Two-electron density-matrix bounds for BeO⁺, (7e, 8o)

The bond length is set to 1.46 Å. H is the Coulomb Hamiltonian of 7 electrons in the 8 natural orbitals of a ²B₁ CASSCF/cc-pVTZ solution, with 2 inner orbitals (2 a₁) kept full. This finite model is defined by its integrals in double precision, and its lower bounds say nothing about the continuum.

Orbitals (C2v labels; outer means beyond the valence shells):
1 (a₁): O 2sσ
2 (a₁): O 2pσ
3 (b₂), 4 (b₁): O 2pπ
5 (b₂): partly outer O pπ
6 (a₁): partly outer O pσ
7 (b₁): partly outer O pπ
8 (a₁): outer O sσ

The determinant Φ with occupations |22210000⟩ and unpaired spins up lies at −89.1539 hartree. E is H's lowest doublet eigenvalue, in millihartree (mEh) from there, and −E will be called the correlation energy. How closely does each positivity condition bound E, and what does it forbid?

Energy bounds are rounded outwards (lower ones down, upper ones up). The gaps and percentages that follow come from the printed numbers, and are rounded down where marked ≥.

⟨H⟩ is linear in the one- and two-electron density matrices (the moments), so its minimum under conditions that every state obeys is a lower bound, here certified in interval arithmetic. The minimizing moments are called the optimum. With annihilators a, occupations n = a†a and their total N, ⟨B†B⟩ ≥ 0 for any linear combination B of monomials aa (D), a†a† (Q) or a†a (G). For aaa (T1) or a†aa (T2), the three-electron terms cancel in ⟨B†B + BB†⟩ ≥ 0. With S_z = S = 1/2, the sum rules are ⟨X(N↑ − 4)⟩ = ⟨X(N↓ − 3)⟩ = ⟨XS₊⟩ = 0 for X = 1 or a†a. They fix 6 ↑↑, 12 ↑↓ and 3 ↓↓ electron pairs, and 6, 20 and 10 hole pairs. The 876 distinct moments fill blocks of these sizes.
operators | A₁ | A₂ | B₁ | B₂
D, Q, ΔS_z = 0 | 24 | 8 | 16 | 16
D, Q, ΔS_z = ±1 | 8 | 4 | 8 | 8
G, ΔS_z = 0 | 48 | 16 | 32 | 32
G, ΔS_z = ±1 | 24 | 8 | 16 | 16
T1, ΔS_z = ±1/2 | 64 | 48 | 56 | 56
T1, ΔS_z = ±3/2 | 12 | 16 | 14 | 14
T2, ΔS_z = ±1/2 | 224 | 144 | 184 | 184
T2, ΔS_z = ±3/2 | 64 | 48 | 56 | 56

H couples Φ by V = 267 mEh to a function with occupations |21111100⟩ that lies Δ = 2261 above it, so those two alone reach about Δ/2 − √(V² + Δ²/4) = −31. Full CI (588 ²B₁ functions) gives a state Ψ with the leading weights |22210000⟩ 0.961, |21111100⟩ 0.0078, |22012000⟩ 0.0055, |20210200⟩ 0.0042, |22101010⟩ 0.0041, |21200110⟩ 0.0034 and occupations 1.987, 1.975, 1.971, 0.992, 0.029, 0.025, 0.011, 0.011. Another doublet lies only about 7.7 mEh higher, so an optimum may resemble a mixture of states more than Ψ. Ψ proves E ≤ −112.005 and is numerically exact, so a lower bound's gap to that is its own slack. Among cheaper upper bounds, CISD (78 functions) gives −107.3, CISDT (248 functions) gives −107.7 and CISDTQ (460 functions) gives −111.928, with excitations counted by orbital occupations.

In the ladder, Pauli caps each spin orbital at one electron. An eigenvalue is the least value of a condition's mean square over B with coefficients of norm 1, and the last column has those below −10⁻⁵ of the next two conditions, at each optimum.
conditions | E ≥ | gap | gap over −E | seconds | eigenvalues
D | −3588 | 3475.995 | 3103% | 0.4 | Q −1.9, G −6.5
D+Pauli | −2213 | 2100.995 | 1876% | 0.4 | Q −0.96, G −3.6
DQ | −756 | 643.995 | 575% | 0.3 | G −1.0, T1 −0.20
DG | −131.83 | 19.825 | 18% | 0.5 | Q −0.020, T1 −0.020
DQG | −126.59 | 14.585 | 13% | 0.6 | T1 −0.0056, T2 −0.0092
DQG+T1 | −118.81 | 6.805 | 6.1% | 1.3 | T2 −0.0027
DQG+T2 | −112.362 | 0.357 | 0.32% | 9.2 | T1 −0.00003
DQG+T1+T2 | −112.360 | 0.355 | 0.32% | 12 | –

D alone lets orbital 1 [O 2sσ] hold 3.35 electrons, and Pauli closes 40% of the D gap.

The D+Pauli optimum violates Q, for example on orbitals 1 [O 2sσ] and 2 [O 2pσ]. Take B₁ = a†₁↑a†₁↓ and B₂ = a†₂↑a†₂↓.
rounded mean of | Ψ | D+Pauli
B₁†B₁ = (1−n₁↑)(1−n₁↓) = 1 − n₁↑ − n₁↓ + n₁↑n₁↓ | 0.002 | 1.004
B₂†B₂ = (1−n₂↑)(1−n₂↓) = 1 − n₂↑ − n₂↓ + n₂↑n₂↓ | 0.005 | 0.913
B₁†B₂ = a₁↓a₁↑a†₂↑a†₂↓ = a†₂↑a†₂↓a₁↓a₁↑ | 0.002 | −1.899
In the last column the cross term's size exceeds the Cauchy–Schwarz limit √(1.004×0.913) = 0.957. For B = B₁ + B₂, ⟨B†B⟩ = 1.004 + 0.913 − 2×1.899 = −1.881, against 0.011 in Ψ. In all, Q closes 69% of the D+Pauli gap. Imposing this 2×2 block alone gives E ≥ −2087, or 8.6% of the gain from Q. All of Q on these 2 orbitals gives E ≥ −1949, or 18% of that gain.

The DQ optimum violates G, for example on orbitals 3, 4 [O 2pπ]. Take B₁ = a†₃↑a₄↓ and B₂ = a†₄↑a₃↓.
rounded mean of | Ψ | DQ
B₁†B₁ = (1−n₃↑)n₄↓ = n₄↓ − n₃↑n₄↓ | 0.000 | 0.023
B₂†B₂ = n₃↓(1−n₄↑) = n₃↓ − n₃↓n₄↑ | 0.007 | 0.014
B₁†B₂ = a†₄↓a₃↑a†₄↑a₃↓ = −a†₄↑a†₄↓a₃↓a₃↑ | 0.000 | −0.107
In the last column the cross term's size exceeds the Cauchy–Schwarz limit √(0.023×0.014) = 0.018. For B = B₁ + B₂, ⟨B†B⟩ = 0.023 + 0.014 − 2×0.107 = −0.177, against 0.007 in Ψ. In all, G closes 98% of the DQ gap. Imposing this 2×2 block alone gives E ≥ −753, or 0.5% of the gain from G. All of G on these 2 orbitals gives E ≥ −746, or 1.6% of that gain.

The DG optimum violates Q, for example on orbitals 1 [O 2sσ], 2 [O 2pσ] and 6 [partly outer O pσ]. Take B₁ = a†₆↑a†₆↓, B₂ = a†₂↑a†₂↓ and B₃ = a†₁↑a†₁↓.
rounded mean of | Ψ | DG
B₁†B₁ = (1−n₆↑)(1−n₆↓) = 1 − n₆↑ − n₆↓ + n₆↑n₆↓ | 0.9802 | 0.9798
B₂†B₂ = (1−n₂↑)(1−n₂↓) = 1 − n₂↑ − n₂↓ + n₂↑n₂↓ | 0.0050 | 0.0061
B₃†B₃ = (1−n₁↑)(1−n₁↓) = 1 − n₁↑ − n₁↓ + n₁↑n₁↓ | 0.0019 | 0.0049
B₁†B₂ = a₆↓a₆↑a†₂↑a†₂↓ = a†₂↑a†₂↓a₆↓a₆↑ | −0.0660 | −0.0779
B₁†B₃ = a₆↓a₆↑a†₁↑a†₁↓ = a†₁↑a†₁↓a₆↓a₆↑ | −0.0131 | −0.0412
B₂†B₃ = a₂↓a₂↑a†₁↑a†₁↓ = a†₁↑a†₁↓a₂↓a₂↑ | 0.0016 | −0.0016
For B = B₁ + 7B₂ + 5B₃, the last column gives ⟨B†B⟩ = 0.9798 + 49×0.0061 + 25×0.0049 − 14×0.0779 − 10×0.0412 − 70×0.0016 = −0.2134, against 0.3297 in Ψ. In all, Q closes 26% of the DG gap. Imposing this 3×3 block alone gives E ≥ −131.67, or 3.1% of the gain from Q. All of Q on these 3 orbitals gives E ≥ −131.59, or 4.6% of that gain.

The DQG optimum violates T1, for example on orbitals 2 [O 2pσ], 3, 4 [O 2pπ], 5 [partly outer O pπ] and 6 [partly outer O pσ]. Take B₁ = a₆↑a₅↓a₄↓ and B₂ = a₄↓a₃↓a₂↑ (braces are anticommutators).
rounded mean of | Ψ | DQG
{B₁†, B₁} = n₄↓n₅↓n₆↑ + (1−n₄↓)(1−n₅↓)(1−n₆↑) = 1 − n₄↓ − n₅↓ − n₆↑ + n₄↓n₅↓ + n₄↓n₆↑ + n₅↓n₆↑ | 0.9743 | 0.6887
{B₂†, B₂} = n₂↑n₃↓n₄↓ + (1−n₂↑)(1−n₃↓)(1−n₄↓) | 0.0046 | 0.0007
{B₁†, B₂} = [n₄↓ + (1−n₄↓)]a†₅↓a†₆↑a₃↓a₂↑ = a†₅↓a†₆↑a₃↓a₂↑ | 0.0511 | 0.0441
In the last column the cross term's size exceeds the Cauchy–Schwarz limit √(0.6887×0.0007) = 0.0220. For B = B₁ − 11B₂, ⟨B†B + BB†⟩ = 0.6887 + 121×0.0007 − 22×0.0441 = −0.1968, against 0.4067 in Ψ. In all, T1 closes 53% of the DQG gap. Imposing this 2×2 block alone gains next to nothing. All of T1 on these 5 orbitals gives E ≥ −126.21, or 4.9% of the gain from T1.

The DQG optimum violates T2, for example on orbitals 3, 4 [O 2pπ] and 5 [partly outer O pπ]. For B = a†₄↓a₅↑a₃↑, {B†, B} = n₃↑(1−n₄↓)n₅↑ + (1−n₃↑)n₄↓(1−n₅↑) = n₄↓ − n₃↑n₄↓ + n₃↑n₅↑ − n₄↓n₅↑ has the mean 0.0010 in Ψ, but −0.0017 in that optimum. In all, T2 closes 98% of the DQG gap. Imposing this inequality alone gains next to nothing. All of T2 on these 3 orbitals gives E ≥ −126.57, or 0.1% of the gain from T2.

The DQG+T1 optimum violates T2, for example on orbitals 1 [O 2sσ], 2 [O 2pσ], 6 [partly outer O pσ] and 8 [outer O sσ]. Take B₁ = a†₂↑a₆↓a₁↓, B₂ = a†₁↑a₆↓a₁↓, B₃ = a†₂↑a₈↓a₁↓ and B₄ = a†₁↑a₈↓a₁↓.
rounded mean of | Ψ | DQG+T1
{B₁†, B₁} = n₁↓(1−n₂↑)n₆↓ + (1−n₁↓)n₂↑(1−n₆↓) = n₂↑ − n₁↓n₂↑ + n₁↓n₆↓ − n₂↑n₆↓ | 0.00984 | 0.00909
{B₂†, B₂} = (1−n₁↑)n₁↓n₆↓ + n₁↑(1−n₁↓)(1−n₆↓) | 0.00577 | 0.00457
{B₃†, B₃} = n₁↓(1−n₂↑)n₈↓ + (1−n₁↓)n₂↑(1−n₈↓) | 0.00255 | 0.00158
{B₄†, B₄} = (1−n₁↑)n₁↓n₈↓ + n₁↑(1−n₁↓)(1−n₈↓) | 0.00223 | 0.00102
{B₁†, B₂} = −[n₁↓n₆↓ − (1−n₁↓)(1−n₆↓)]a†₁↑a₂↑ = (1 − n₁↓ − n₆↓)a†₁↑a₂↑ | 0.00137 | 0.00214
{B₁†, B₃} = [n₁↓(1−n₂↑) − (1−n₁↓)n₂↑]a†₆↓a₈↓ = (n₁↓ − n₂↑)a†₆↓a₈↓ | −0.00034 | −0.00026
{B₁†, B₄} = −[n₁↓ + (1−n₁↓)]a†₁↑a†₆↓a₈↓a₂↑ = −a†₁↑a†₆↓a₈↓a₂↑ | 0.00144 | 0.00184
{B₂†, B₃} = −[n₁↓ + (1−n₁↓)]a†₂↑a†₆↓a₈↓a₁↑ = −a†₂↑a†₆↓a₈↓a₁↑ | 0.00081 | 0.00097
{B₂†, B₄} = [(1−n₁↑)n₁↓ − n₁↑(1−n₁↓)]a†₆↓a₈↓ = −(n₁↑ − n₁↓)a†₆↓a₈↓ | −0.00051 | −0.00065
{B₃†, B₄} = −[n₁↓n₈↓ − (1−n₁↓)(1−n₈↓)]a†₁↑a₂↑ = (1 − n₁↓ − n₈↓)a†₁↑a₂↑ | 0.00029 | 0.00065
For B = B₁ − B₂ + 2B₃ − 3B₄, the last column gives ⟨B†B + BB†⟩ = 0.00909 + 0.00457 + 4×0.00158 + 9×0.00102 − 2×0.00214 − 4×0.00026 − 6×0.00184 − 4×0.00097 − 6×0.00065 − 12×0.00065 = −0.00278, against 0.02336 in Ψ. In all, T2 closes 95% of the DQG+T1 gap. Imposing this 4×4 block alone gains next to nothing. All of T2 on these 4 orbitals gives E ≥ −118.60, or 3.3% of the gain from T2.

The optima's moments, here and above, are uncertified. In this selection, n with no arrow counts both spins, and S is an orbital's spin.
rounded mean of | Ψ | DQG+T1+T2 | DQG+T1 | DQG | DQ
n₁ | 1.987 | 1.987 | 1.985 | 1.981 | 1.825
n₂ | 1.975 | 1.974 | 1.968 | 1.967 | 1.717
n₃ | 1.971 | 1.969 | 1.798 | 1.676 | 1.529
n₄ | 0.992 | 0.993 | 1.164 | 1.286 | 1.340
n₅ | 0.029 | 0.029 | 0.029 | 0.028 | 0.164
n₆ | 0.025 | 0.025 | 0.027 | 0.028 | 0.163
n₇ | 0.011 | 0.012 | 0.016 | 0.019 | 0.147
n₈ | 0.011 | 0.011 | 0.012 | 0.014 | 0.115
a†₅↑a†₅↓a₃↓a₃↑ | −0.075 | −0.075 | −0.070 | −0.060 | −0.242
a†₆↑a†₆↓a₂↓a₂↑ | −0.066 | −0.066 | −0.070 | −0.068 | −0.257
a†₈↑a†₈↓a₁↓a₁↑ | −0.026 | −0.026 | −0.027 | −0.020 | −0.184
S₃·S₅ | −0.010 | −0.010 | −0.007 | −0.006 | 0.005
S₂·S₆ | −0.009 | −0.009 | −0.009 | −0.009 | 0.001

So −112.360 ≤ E ≤ −112.005. CISD provably holds at least 107.3/126.59 ≥ 84.7% of the correlation energy by DQG, and 107.3/112.360 ≥ 95.4% by DQG+T1+T2.